Cutting a C₂₂H₁₂ dication with one pentagon, four hexagons and one heptagon into fragments: lower bounds in the Hubbard model

The neutral parent is C₂₂H₁₂, with the SMILES C1=CC2=CC3=CC=CC4=C3C3=C2C(=CC2=CC=CC4=C23)C=C1. Its 22 carbons, numbered in that order, have one π orbital each, and the 27 bonds are 1–2–…–20, 21–22, 1–22, 3–12, 5–10, 9–19, 11–20, 13–21 and 15–20. The Hamiltonian is H = −t Σ hᵢⱼ + U Σ nᵢ↑nᵢ↓, where hᵢⱼ = Σσ (c†ᵢσ cⱼσ + h.c.) hops along a bond. Here t = 1 and U = 6, so energies are in units of t.

We bound E₀, the lowest energy of this finite lattice model with 20 π electrons, using interacting pieces of at most seven atoms.

Bounds are rounded outwards (lower ones down, upper ones up, after a tiny safety margin that can shift even round values). Gaps and percentages come from the printed numbers.

From above, the best determinant found, with Sᶻ = 1, gives −10.565 and a matrix-product state of bond dimension 300 gives E₀ ≤ −13.930, with a hopping energy of −21.5. For a lower bound, put xᵢ = nᵢ − 1 and qᵢ = xᵢ²/2. Since Σxᵢ = −2, the on-site terms equal 6Σqᵢ − 6, and any multiple μ(Σxᵢ + 2) can be subtracted. If H is cut into pieces, E₀ is at least the sum of their lowest eigenvalues, each taken over all electron numbers N and spins S (Anderson's bound).

Start with the bonds. Each term is shared equally among those of the 27 pieces that contain it. Here μ = −3. Like pieces share a row.

piece | how many | N, S | energy ≥
−h₁₂ + 3(q₁ + q₂) + (3/2)(x₁ + x₂) | 7 | 1, 1/2 or 2, 0 | −1.00001
−h₂₃ + 3q₂ + 2q₃ + (3/2)x₂ + x₃ | 10 | 2, 0 | −1.12489
−h₃,₁₂ + 2(q₃ + q₁₂) + x₃ + x₁₂ | 10 | 2, 0 | −1.23607

So E₀ ≥ −7×1.00001 − 10×1.12489 − 10×1.23607 = −30.60967. The pieces' ground states disagree: ⟨q₃⟩ is 0.122 in {2, 3} but 0.138 in {3, 12} (the symmetry-averaged trial state has 0.130). Moving a little of a term to the piece where it contributes the higher energy raises the sum.

The next table tunes the shares, then adds a free-electron piece that spans the whole graph (its minimum is −Σ|one-electron levels|), and then lets overlapping pieces trade terms Sᵢ·Sⱼ, xᵢxⱼ and longer hops that cancel in the sum. Each entry has its own tuned μ.

pieces | how many | atoms in each | equal | tuned | free piece | trades | gap/hopping energy | seconds
bonds | 27 | 2 | −30.61 | −30.42 | −25.02 | −25.02 | 52% | 3.4
stars (an atom and its neighbours) | 22 | 3–4 | −19.56 | −17.86 | −17.86 | −17.79 | 18% | 7.0
connected triples | 42 | 3 | −22.00 | −21.00 | −20.63 | −19.97 | 28% | 13
pentagons, hexagons and heptagons | 6 | 5–7 | −17.33 | −17.15 | −17.15 | −17.12 | 15% | 63
connected sets of four | 77 | 4 | −21.33 | −17.46 | −17.46 | −17.27 | 16% | 70
bonds with all their neighbours | 27 | 4–6 | −19.08 | −16.77 | −16.77 | −16.42 | 12% | 81

For the bonds with all their neighbours, the three steps remove 45%, 0% and 7% of the equal shares' gap. The bonds with all their neighbours end above the pentagons, hexagons and heptagons, although the latter have up to seven atoms.

Here is a whole certificate on the pentagons, hexagons and heptagons, with the shares from the column “tuned” rounded. Here μ = −1.7, which leaves a constant of −2.6. Copies are images under the twofold symmetry of H. A piece's slack is its mean in the symmetry-averaged trial state less its bound.

piece | copies | N, S | energy ≥ | slack
−(h₁₂ + h₁,₂₂ + h₂₃ + h₁₃,₂₁ + h₂₁,₂₂) − 0.3(h₃,₁₂ + h₁₂,₁₃) + 6(q₁ + q₂ + q₂₁ + q₂₂) + 2.9(q₃ + q₁₃) + 1.2q₁₂ + 1.7(x₁ + x₂ + x₂₁ + x₂₂) + 0.6(x₃ + x₁₃) − 0.1x₁₂ | 1 | 6, 0 | −2.801 | 0.349
−(h₃₄ + h₄₅) − 0.7h₃,₁₂ − 0.6h₅,₁₀ − 0.5(h₁₀,₁₁ + h₁₁,₁₂) + 3.1q₃ + 6q₄ + 3.2q₅ + 2.6q₁₀ + 1.9q₁₁ + 2.4q₁₂ + 1.1x₃ + 1.7x₄ + 0.9(x₅ + x₁₂) + 0.8x₁₀ + 0.6x₁₁ | 2 | 5, 1/2 | −2.483 | 0.657
−(h₅₆ + h₆₇ + h₇₈ + h₈₉) − 0.4h₅,₁₀ − 0.3h₉,₁₀ + 2.8q₅ + 6(q₆ + q₇ + q₈) + 2.5q₉ + 1.5q₁₀ + 0.8(x₅ + x₉) + 1.7(x₆ + x₇ + x₈) + 0.4x₁₀ | 2 | 5, 1/2 | −2.466 | 0.451
−0.7(h₉,₁₀ + h₁₉,₂₀) − h₉,₁₉ − 0.5(h₁₀,₁₁ + h₁₁,₂₀) + 3.5(q₉ + q₁₉) + 1.9(q₁₀ + q₂₀) + 2.2q₁₁ + 0.9(x₉ + x₁₉) + 0.5(x₁₀ + x₁₁ + x₂₀) | 1 | 5, 1/2 | −1.893 | 0.697

So E₀ ≥ −2.6 − 2.801 − 2×2.483 − 2×2.466 − 1.893 = −17.192. The slacks of all copies add up to 3.262, which is this certificate's gap, and 40% of that lies in the piece on {3, 4, 5, 10, 11, 12} and its image. The best entry in the table of all the cuts gives −16.42 ≤ E₀ ≤ −13.930.